N-representability conditions along a potential curve: starting from 5 electrons in 6 orbitals of the radical C[C]([Na])[SiH3] with its C1–C2 bond stretched to 1.70 Å

We compare three geometries.
A. The radical C₂H₆NaSi (SMILES C[C]([Na])[SiH3], with its heavy atoms numbered from the left), with its C1–C2 bond stretched from 1.51 to 1.70 Å. Bond lengths in Å: C2–Na 2.33.
B. The radical C₂H₆NaSi, with its C1–C2 bond stretched from 1.51 to 2.35 Å. Bond lengths in Å: C2–Na 2.33.
C. The radical C₂H₆NaSi, with its C1–C2 bond stretched from 1.51 to 2.75 Å. Bond lengths in Å: C2–Na 2.33.

We keep 5 electrons in 6 localized ROHF/6-31G orbitals of the doublet, and freeze the other 38. Filled in the mean field: 1 = σ(C1–C2), 2 = σ(C2–Na). Half filled: 3 = p(C2). Empty: 4 = sp(Na), 5 = σ*(C2–Na), 6 = σ*(C1–C2).

H = Σ h_pq E_pq + ½ Σ (pq|rs)(E_pq E_rs − δ_qr E_ps), where E_pq = a_p†a_q + b_p†b_q, and a and b annihilate up and down electrons. Our bounds are for this finite model, defined by these rounded integrals, with h_pq = h_qp, (pq|rs) = (qp|rs) = (rs|pq) and all others zero. Repulsion integrals under 10 were replaced by their mean field. All energies are in millihartree. H leaves out the nuclear repulsion and the frozen electrons' energy, which change with the geometry, so only the gaps can be compared between geometries. Each integral is given at A/B/C.
h11 = −2247/−1717/−1536, h22 = −2081/−2090/−2073, h33 = −1887/−1812/−1779, h44 = −629/−627/−631, h55 = −1089/−1027/−995, h66 = −1653/−1655/−1638, h12 = −165/−104/−68, h13 = 4/4/5, h14 = −14/−29/−34, h16 = 274/298/300, h23 = 14/14/14, h24 = 75/62/61, h25 = −369/−305/−278, h26 = 60/51/46, h35 = 2/3/4, h36 = 0/−2/−2, h45 = 59/74/77, h46 = −1/−1/15, h56 = 22/23/24
(11|11) = 603/457/419, (11|22) = 369/323/295, (11|33) = 401/330/295, (11|44) = 117/112/109, (11|55) = 234/205/191, (11|66) = 576/451/400, (22|22) = 553/576/584, (22|33) = 444/467/476, (22|44) = 146/145/145, (22|55) = 308/301/297, (22|66) = 405/409/418, (33|33) = 482/498/506, (33|44) = 127/128/129, (33|55) = 265/260/257, (33|66) = 424/405/407, (44|44) = 218/221/222, (44|55) = 151/152/152, (44|66) = 118/117/118, (55|55) = 231/225/220, (55|66) = 248/234/231, (66|66) = 596/508/480
(12|12) = 20/24/22, (13|13) = 24/14/10, (16|16) = 152/147/142, (23|23) = 60/71/74, (25|25) = 62/55/52, (26|26) = 31/45/53, (35|35) = 11/11/11, (36|36) = 22/20/21
(11|12) = 30/30/23, (11|14) = 14/19/23, (11|16) = 0/30/46, (11|24) = −16/−11/−10, (11|25) = 77/50/40, (11|26) = −40/−33/−28, (11|46) = 0/0/10, (22|12) = 15/0/0, (22|16) = −103/−125/−131, (22|24) = −24/−23/−24, (22|25) = 120/118/116, (22|26) = 0/10/11, (22|45) = 0/−10/−15, (22|46) = 0/0/−12, (33|12) = 17/10/0, (33|14) = 0/10/11, (33|16) = −100/−117/−123, (33|23) = −14/−14/−14, (33|24) = −19/−17/−17, (33|25) = 95/91/89, (33|34) = −10/−10/−10, (33|46) = 0/0/−12, (44|16) = 0/−12/−14, (44|45) = −15/−12/−10, (55|16) = −43/−47/−48, (55|25) = 34/28/26, (55|45) = −10/−12/−14, (66|12) = 25/26/20, (66|14) = 14/20/22, (66|16) = −13/−31/−48, (66|24) = −17/−14/−14, (66|25) = 94/84/82, (66|26) = −31/−29/−25
(12|16) = −13/0/0, (12|26) = −22/−32/−33, (13|23) = 19/10/0, (13|36) = −21/−15/−13, (16|25) = −39/−39/−37, (16|46) = 0/14/17, (23|35) = 0/10/10, (23|36) = −14/−11/0, (26|56) = 12/15/15

We want one set of conditions that bounds the energy E of the lowest doublet well at all three geometries. Which are needed where? The variational 2-RDM (two-electron reduced density matrix) lower bound, or bootstrap, is a semidefinite program. Its unknowns are the one- and two-body moments (expectation values), and it minimizes ⟨H⟩ under conditions that the true state meets. The moments that it finds, the minimizer, need not be those of any state. They can be taken real, and averaged over spin rotations. For an open shell, averaging over rotations makes the program smaller but the bound weaker. We start with the sum rules ⟨N⟩ = 5, ⟨E_pq N⟩ = 5⟨E_pq⟩ and ⟨S²⟩ = ¾, and with ⟨O†O⟩ ≥ 0 for every O that removes two electrons (the P condition), adds two (Q) or moves one (G). At each step we try further conditions, going on to larger ones, up to a limit, if none gains much. We shortlist them by their results, and from that list keep the cheapest that lowers the largest gap at least two thirds as much as the best.

For orbital 1, say, α1 = a1†a1, β1 = b1†b1, α1′ = 1 − α1, n1 = E11, m1 = 2 − n1, q1 = n1 − 1, S1 is its spin, and z1 and s1 project on zero and single occupation. Numbers are computed in floating point unless they are called proved. Proved bounds are rounded outwards. Unproved energies and gains can be off by 1 in their last digit, as we round them so that they add up. Working uses the printed numbers, an expectation value given without working uses the unrounded moments, and a 0 may be a small number rounded.

The upper bounds come from trial states. Their main configurations are given as the number of electrons in each orbital, with their weights rounded down.
At A, the lowest doublet eigenvector is at −6373.070, with 221000 97.3%, 021002 1.1%, 201020 0.59%, 111011 0.30%, 121001 0.21%, 211010 0.15%.
At B, the lowest doublet eigenvector is at −5686.876, with 221000 92.1%, 021002 4.7%, 121001 1.3%, 111011 0.55%, 211010 0.37%, 201020 0.33%.
At C, the lowest doublet eigenvector is at −5456.452, with 221000 86.5%, 021002 7.2%, 121001 3.6%, 111011 0.76%, 211010 0.60%, 201020 0.28%.

Step 1. P, Q and G leave gaps of 5.444, 7.808 and 9.213.

We look at A. We show a few of the moments, rounded, in units of 10⁻⁴. We mostly pick ones that differ a lot from the trial state's, or that a test below depends on.
moment | meaning | trial state | minimizer
z2 | σ(C2–Na) empty | 66 | 118
m1m2 | holes in σ(C1–C2) times holes in σ(C2–Na) | 41 | 220
m2n6 | holes in σ(C2–Na) times electrons in σ*(C1–C2) | 59 | 238
n5n6 | electrons in σ*(C2–Na) times electrons in σ*(C1–C2) | 37 | 197
S2·S3 | spin correlation of σ(C2–Na) and p(C2) | 2 | 36
E61 | an electron from σ(C1–C2) to σ*(C1–C2) | −134 | −118
E62² | a pair from σ(C2–Na) to σ*(C1–C2) | −382 | −1040
Against the trial state, the minimizer changes the terms of H that move no electrons by +5.90. Among the others, it saves most on moving an electron from σ(C1–C2) to σ*(C1–C2) (−2.93), then a pair from σ(C2–Na) to σ*(C1–C2) (−2.04), then a pair from σ(C2–Na) to σ*(C2–Na) (−1.80).

To find the numbered tests, we scan thousands of simple inequalities at the minimizer, and pick a few that it breaks, favouring short ones with a large estimated gain. For contrast, we sometimes add one that it meets.

(1) The spin of p(C2) can couple to σ(C2–Na) only while that holds one electron, and S2·S3 is −¾ in a singlet and ¼ in a triplet. So S2·S3 ≤ ¼ s2.
⟨¼ s2 − S2·S3⟩ = ¼(47) − 36 = −24.25, which is impossible. The trial state gives 12.3.

We look at B.
moment | meaning | trial state | minimizer
m2 | holes in σ(C2–Na) | 215 | 404
m1n6 | holes in σ(C1–C2) times electrons in σ*(C1–C2) | 2134 | 2435
S3·S6 | spin correlation of p(C2) and σ*(C1–C2) | 0 | 73
E61 | an electron from σ(C1–C2) to σ*(C1–C2) | −574 | −587
E31E63 | electrons from σ(C1–C2) to p(C2) and from p(C2) to σ*(C1–C2) | 1779 | 2607
Against the trial state, the minimizer changes the terms of H that move no electrons by +10.73. Among the others, it saves most on moving an electron from σ(C1–C2) to σ*(C1–C2) (−3.74), then two electrons from σ(C1–C2) and σ(C2–Na) to σ*(C2–Na) and σ*(C1–C2) (−3.40), then a pair from σ(C2–Na) to σ*(C2–Na) (−3.16).

Erdahl's T1 condition is ⟨O†O + OO†⟩ ≥ 0 for any sum O of products of three annihilators. The three-body terms cancel.
(2) This tests the amplitude for moving an electron from σ(C1–C2) to σ*(C1–C2) with the T1 operators u = a1b3a6, v = a1b1a3 and w = a3a6b6, writing (u,v) for ⟨u†v + vu†⟩.
(u,u) = ⟨α1β3α6 + α1′β3′α6′⟩ = ⟨α1′ − α1′β3 − α1′α6 + β3α6⟩ = 638 − 271 − 618 + 267 = 16
(v,v) = ⟨α1β1α3 + α1′β1′α3′⟩ = ⟨α3 + α1′β1′ − α1′α3 − β1′α3⟩ = 4994 + 601 − 324 − 271 = 5000
(w,w) = ⟨α3α6β6 + α3′α6′β6′⟩ = ⟨1 − α3 − α6 − β6 + α3α6 + α3β6 + α6β6⟩ = 10000 − 4994 − 626 − 626 + 315 + 267 + 582 = 4918
(u,v) = ⟨a6†b3†b1a3⟩ = 771
(u,w) = ⟨−a3†b6†b3a1⟩ = −771
(v,w) = ⟨a6†b6†b1a1⟩ = −2212
For O = 10u − v + w, (O,O) = 100(16) + 5000 + 4918 − 20(771) + 20(−771) − 2(−2212) = −14898, which is impossible. The trial state gives 2208.

We look at C.
moment | meaning | trial state | minimizer
m2 | holes in σ(C2–Na) | 284 | 547
z2 | σ(C2–Na) empty | 55 | 175
m1q3 | holes in σ(C1–C2) times excess electrons in p(C2) | 11 | −180
S3·S6 | spin correlation of p(C2) and σ*(C1–C2) | 43 | 150
E61² | a pair from σ(C1–C2) to σ*(C1–C2) | −5111 | −5426
Against the trial state, the minimizer changes the terms of H that move no electrons by +13.68. Among the others, it saves most on moving a pair from σ(C1–C2) to σ*(C1–C2) (−4.48), then an electron from σ(C1–C2) to σ*(C1–C2) (−4.16), then an electron from σ(C2–Na) to σ*(C2–Na) (−3.92).

(3) W = S2·S5 − 3 S2·S3 vanishes unless σ(C2–Na) has an unpaired electron. If only orbital 5 has one too, W ≥ −¾, and if only 3 has, W ≥ −¾. If both have, W is −½ in the quartet and ½ ± ½√13 in the doublets. So, rounding down, W ≥ −(11/8) s2.
⟨(11/8) s2 + S2·S5 − 3 S2·S3⟩ = (11/8)(196) + (−131) − 3(112) = −197.5, which is impossible. The trial state gives 43. Mixing in 197.5/240.5 ≈ 82% of the trial state would repair it, so alone it can close at most that much of the gap.

(4) An orbital that is empty or doubly occupied acts as a spin ½ (Anderson's pseudospin), which adding a pair flips. W = ¼[(n1 − 1)(n3 − 1) + (E13² + E31²)] is a product of the pseudospins of σ(C1–C2) and p(C2). It is ¼ or −¾ if neither is singly occupied, and otherwise 0. So W ≤ ¼(1 − s3).
⟨¼(1 − s3) − W⟩ = ⟨¼ − ¼ q3 − ¼ s3 + ¼ m1q3 − ½ E31²⟩ = 2500 − ¼(−32) − ¼(9927) + ¼(−180) − ½(84) ≈ −61, which is impossible. The trial state gives 5.

T2 is like T1, but for products of a creator followed by two annihilators. Braces limit O to some orbitals. Three sets in braces give the orbitals for each of O's three factors. Doublet or quartet limits O to that spin. We can ask that a few orbitals have a positive reduced density matrix, with only the electron numbers and spins that the other orbitals can complete. Its higher moments are new unknowns, shared with any other condition on those orbitals.
A condition's cost is its number of Lagrange multipliers: one for an equation or inequality, and r(r + 1)/2 for each spin block with r rows, which makes 2034 for P, Q and G. Its gain is the rise in the bound when we add it and solve again.
To search for good orbitals for a type of condition, we estimate the gains of many choices at one geometry, solve with up to three of the most promising, and list the best at that geometry. Other candidates may just take the orbitals of a numbered test. In all we solve with 22 conditions, and list 14.
condition | cost | gain at A | gain at B | gain at C | largest gap
(4) alone | 1 | 0.000 | 0.024 | 0.111 | 9.102
(3) alone | 1 | 0.059 | 0.152 | 0.446 | 8.767
(2) with any coefficients | 6 | 0.506 | 1.498 | 1.416 | 7.797
density matrix of {2,3} | 15 | 0.073 | 0.170 | 0.605 | 8.608
(1) for every choice of orbitals | 30 | 0.102 | 0.467 | 0.948 | 8.265
(4) for every choice of orbitals | 30 | 0.000 | 0.024 | 0.111 | 9.102
T2 on {3,6} | 39 | 0.040 | 0.079 | 0.078 | 9.135
T2 on {2,3} | 39 | 0.044 | 0.074 | 0.252 | 8.961
quartet T2 on {1,3,6} | 45 | 1.185 | 1.597 | 1.571 | 7.642
quartet T2 on {1,2,6}†{2,6}{5,6} | 45 | 0.547 | 0.562 | 0.321 | 8.892
(2) for every choice of orbitals | 60 | 0.142 | 1.604 | 1.374 | 7.839
density matrix of {1,3,6} | 104 | 1.689 | 2.511 | 2.870 | 6.343
T1 on {1,6}{1,6}{1,2,3,5} | 111 | 2.103 | 3.357 | 3.284 | 5.929
(3) for every choice of orbitals | 120 | 0.133 | 0.356 | 0.629 | 8.584
We keep the density matrix of {1,3,6}, and the gaps become 3.755, 5.297 and 6.343.

Step 2. The largest gap is at C.
moment | meaning | trial state | minimizer
m2 | holes in σ(C2–Na) | 284 | 524
n5 | electrons in σ*(C2–Na) | 246 | 459
z2 | σ(C2–Na) empty | 55 | 167
m2n5 | holes in σ(C2–Na) times electrons in σ*(C2–Na) | 304 | 702
E52 | an electron from σ(C2–Na) to σ*(C2–Na) | −1131 | −1304

(5) W = S2·S5 − S2·S3 vanishes unless σ(C2–Na) has an unpaired electron. If only orbital 5 has one too, W ≥ −¾, and if only 3 has, W ≥ −¼. If both have, W is 0 in the quartet and ±½√3 in the doublets. So, rounding down, W ≥ −⅞ s2.
⟨⅞ s2 + S2·S5 − S2·S3⟩ = ⅞(191) + (−126) − 112 ≈ −71, which is impossible. The trial state gives 25.1. So alone it can close at most 71/96.1 ≈ 74% of the gap.

(6) This tests the amplitude for moving an electron from σ(C2–Na) to σ*(C2–Na) with the T1 operators u = a2b3a5, v = b2a3a5 and w = a2b2a3.
(u,u) = ⟨α2β3α5 + α2′β3′α5′⟩ = ⟨α2′ − α2′β3 − α2′α5 + β3α5⟩ = 262 − 171 − 218 + 136 = 9
(v,v) = ⟨β2α3α5 + β2′α3′α5′⟩ = ⟨β2′ − β2′α3 − β2′α5 + α3α5⟩ = 262 − 171 − 133 + 90 = 48
(w,w) = ⟨α2β2α3 + α2′β2′α3′⟩ = ⟨α3 + α2′β2′ − α2′α3 − β2′α3⟩ = 4986 + 167 − 96 − 171 = 4886
(u,v) = ⟨−a2†b3†b2a3⟩ = 75
(u,w) = ⟨a5†b3†b2a3⟩ = −399
(v,w) = ⟨−a5†a2β2′ + a5†a2α3⟩ = −89 + (−125) = −214
For O = 13u − 7v + w, (O,O) = 169(9) + 49(48) + 4886 − 182(75) + 26(−399) − 14(−214) = −12269, which is impossible. The trial state gives 6584.

We solve with 15 conditions, and list 9.
condition | cost | gain at A | gain at B | gain at C | largest gap
(5) alone | 1 | 0.000 | 0.034 | 0.287 | 6.056
(6) with any coefficients | 6 | 0.034 | 0.144 | 0.582 | 5.761
quartet T2 on {1,2}†{1,5}{2,5} | 21 | 0.074 | 0.178 | 0.263 | 6.080
T1 on {1,2,6} | 37 | 0.646 | 0.554 | 0.563 | 5.780
T1 on {2,3,5} | 37 | 0.074 | 0.323 | 0.883 | 5.460
quartet T2 on {1,2,5} | 45 | 0.229 | 0.282 | 0.280 | 6.063
density matrix of {1,2,6} | 104 | 1.379 | 1.619 | 1.905 | 4.438
(5) for every choice of orbitals | 120 | 0.031 | 0.079 | 0.287 | 6.056
T1 on {2,5}{1,2,6}{1,5,6} | 181 | 1.214 | 1.853 | 1.753 | 4.590
We keep the density matrix of {1,2,6}, and the gaps become 2.376, 3.678 and 4.438.

Step 3. The largest gap is at C.
moment | meaning | trial state | minimizer
s3 | p(C2) singly occupied | 9982 | 9880
z2 | σ(C2–Na) empty | 55 | 113
S2·S3 | spin correlation of σ(C2–Na) and p(C2) | 35 | 96
S2·S5 | spin correlation of σ(C2–Na) and σ*(C2–Na) | −93 | −136
E52 | an electron from σ(C2–Na) to σ*(C2–Na) | −1131 | −1242

(7) X = β2′ + α4 + α5 − α2′ takes integer values, so X(X − 1) ≥ 0.
⟨½X(X − 1)⟩ = ⟨α2′ − α2′β2′ − α2′α4 + β2′α4 − α2′α5 + β2′α5 + α4α5⟩ = 209 − 113 − 20 + 5 − 176 + 85 + 1 = −9, which is impossible. The trial state gives 20.1. So alone it can close at most 9/29.1 ≈ 31% of the gap.

(8) The spin of σ(C2–Na) can't pair fully with sp(Na) and σ*(C2–Na) at once. They have spin j ≤ 1, and its product with a spin ½ is at least −(j + 1)/2. So S2·(S4 + S5) ≥ −s2.
⟨s2 + S2·S4 + S2·S5⟩ = 193 + (−22) + (−136) = 35, so it holds. The trial state gives 74.

(9) This tests the spins and occupations of σ(C2–Na), p(C2) and σ*(C2–Na) with the T1 operators u = a2b3a5 and v = b2a3a5.
(u,u) = ⟨α2β3α5 + α2′β3′α5′⟩ = ⟨α2′ − α2′β3 − α2′α5 + β3α5⟩ = 209 − 138 − 176 + 106 = 1
(v,v) = ⟨β2α3α5 + β2′α3′α5′⟩ = ⟨β2′ − β2′α3 − β2′α5 + α3α5⟩ = 209 − 138 − 85 + 75 = 61
(u,v) = ⟨−a2†b3†b2a3⟩ = 64
For O = u − v, (O,O) = 1 + 61 − 2(64) = −66, which is impossible. The trial state gives 40.

We solve with 31 conditions, and list 12. From a long list like this one we also drop some at random, but never the best of all at that geometry.
condition | cost | gain at A | gain at B | gain at C | largest gap
(7) alone | 1 | 0.000 | 0.000 | 0.013 | 4.425
(8) alone | 1 | 0.000 | 0.000 | 0.000 | 4.438
T1 on {2,3,5} | 37 | 0.069 | 0.181 | 0.635 | 3.803
quartet T2 on {1,2,5} | 45 | 0.046 | 0.008 | 0.034 | 4.404
quartet T2 on {2,3,5} | 45 | 0.000 | 0.009 | 0.046 | 4.392
(7) for every choice of orbitals | 60 | 0.000 | 0.000 | 0.013 | 4.425
density matrix of {2,5,6} | 104 | 0.354 | 0.351 | 0.253 | 4.185
T1 on {2,3,5,6} | 220 | 0.384 | 0.496 | 0.802 | 3.636
density matrices of {2,3,4}, {2,3,5} and {2,3,6} | 312 | 0.382 | 0.417 | 1.104 | 3.334
T1 on {1,2,3,5,6} | 875 | 1.701 | 1.893 | 1.772 | 2.666
quartet T2 on {1,2,3,4,6}†{2,5}{1,3,4,5,6} | 1035 | 0.552 | 0.622 | 0.746 | 3.692
T1 on {2,5}{1,3,5,6}{1,2,3,4,6} | 1264 | 1.364 | 2.046 | 2.261 | 2.177
We keep T1 on {1,2,3,5,6}, and the gaps become 0.675, 1.785 and 2.666.

Step 4. The largest gap is at C.
moment | meaning | trial state | minimizer
n4 | electrons in sp(Na) | 20 | 136
q3 | excess electrons in p(C2) | 7 | −70
s3 | p(C2) singly occupied | 9982 | 9886
E52 | an electron from σ(C2–Na) to σ*(C2–Na) | −1131 | −1168
E51E62 | electrons from σ(C1–C2) to σ*(C2–Na) and from σ(C2–Na) to σ*(C1–C2) | −357 | −606

We solve with 11 conditions, and list 4.
condition | cost | gain at A | gain at B | gain at C | largest gap
quartet T2 on {2,3,4,5} | 300 | 0.000 | 0.012 | 0.067 | 2.599
T2 on {2,3,5} | 423 | 0.000 | 0.000 | 0.115 | 2.551
quartet T2 on {1,2,3,6}†{2,4,5,6}{3,4,5,6} | 820 | 0.000 | 0.004 | 0.120 | 2.546
density matrix of {1,2,5,6} | 846 | 0.187 | 0.721 | 1.088 | 1.578
We keep the density matrix of {1,2,5,6}, and the gaps become 0.488, 1.064 and 1.578.

Step 5. The largest gap is at C.
moment | meaning | trial state | minimizer
n4 | electrons in sp(Na) | 20 | 139
q3 | excess electrons in p(C2) | 7 | −84
s3 | p(C2) singly occupied | 9982 | 9869
E61 | an electron from σ(C1–C2) to σ*(C1–C2) | −1060 | −1056
E61E52 | electrons from σ(C1–C2) to σ*(C1–C2) and from σ(C2–Na) to σ*(C2–Na) | 1399 | 1526

T2′ extends T2 by letting each of its two squares add its own single annihilators, on any of the same orbitals, to O.
We solve with 14 conditions, and list 8.
condition | cost | gain at A | gain at B | gain at C | largest gap
T2 on {2,3,5} | 423 | 0.000 | 0.000 | 0.209 | 1.369
density matrix of {1,2,3,5} | 846 | 0.024 | 0.061 | 0.431 | 1.147
quartet T2 on {2,3,6}†{1,3,4,5,6}{2,3,4,5,6} | 1035 | 0.000 | 0.000 | 0.113 | 1.465
T1 on {1,2}{1,3,5,6}{1,3,4,5,6} | 1082 | 0.018 | 0.093 | 0.265 | 1.313
T1 on {2,5}{1,3,5,6}{1,2,4,5,6} | 1171 | 0.034 | 0.125 | 0.252 | 1.326
T1 on {2,3}{1,2,5,6}{1,3,4,5,6} | 1264 | 0.030 | 0.032 | 0.063 | 1.515
all of T1 | 2695 | 0.098 | 0.360 | 0.729 | 0.849
T2′ on {1,2,4,6}†{1,2,5,6}{1,2,5,6} | 3075 | 0.013 | 0.105 | 0.215 | 1.363
We keep all of T1, and the gaps become 0.390, 0.704 and 0.849.

The non-parallelity error, the largest gap less the smallest, has gone from 3.769 to 0.459. For comparison, P, Q and G would leave 0.648, 1.294 and 1.763 with all of T1 at a cost of 2695, or 0.088, 0.215 and 0.293 with all of T2′ at a cost of 30201.

For the member of the multiplet with Sz = S, which S₊ annihilates, instead of the average over rotations, P, Q and G alone would cost 5772 and leave an energy gap of 1.858 at A, 3.297 at B and 4.348 at C.

For the conditions that we kept, the Lagrange multipliers write H as a constant plus terms with nonnegative expectation values (a sum-of-squares certificate, too long to print). Rounding them and the trial states, checking in exact arithmetic and rounding the result outwards proves −6373.461 ≤ E(A) ≤ −6373.070, −5687.581 ≤ E(B) ≤ −5686.875 and −5457.302 ≤ E(C) ≤ −5456.452.
Evaluating the certificate in the trial state shows where the remaining gap at C is, rounded so as to add up: 0.039 in P, 0.008 in Q, 0.241 in G, 0.051 in the density matrix of {1,3,6}, 0.004 in the density matrix of {1,2,6}, 0.143 in the density matrix of {1,2,5,6} and 0.363 in all of T1. The other condition has under 0.001.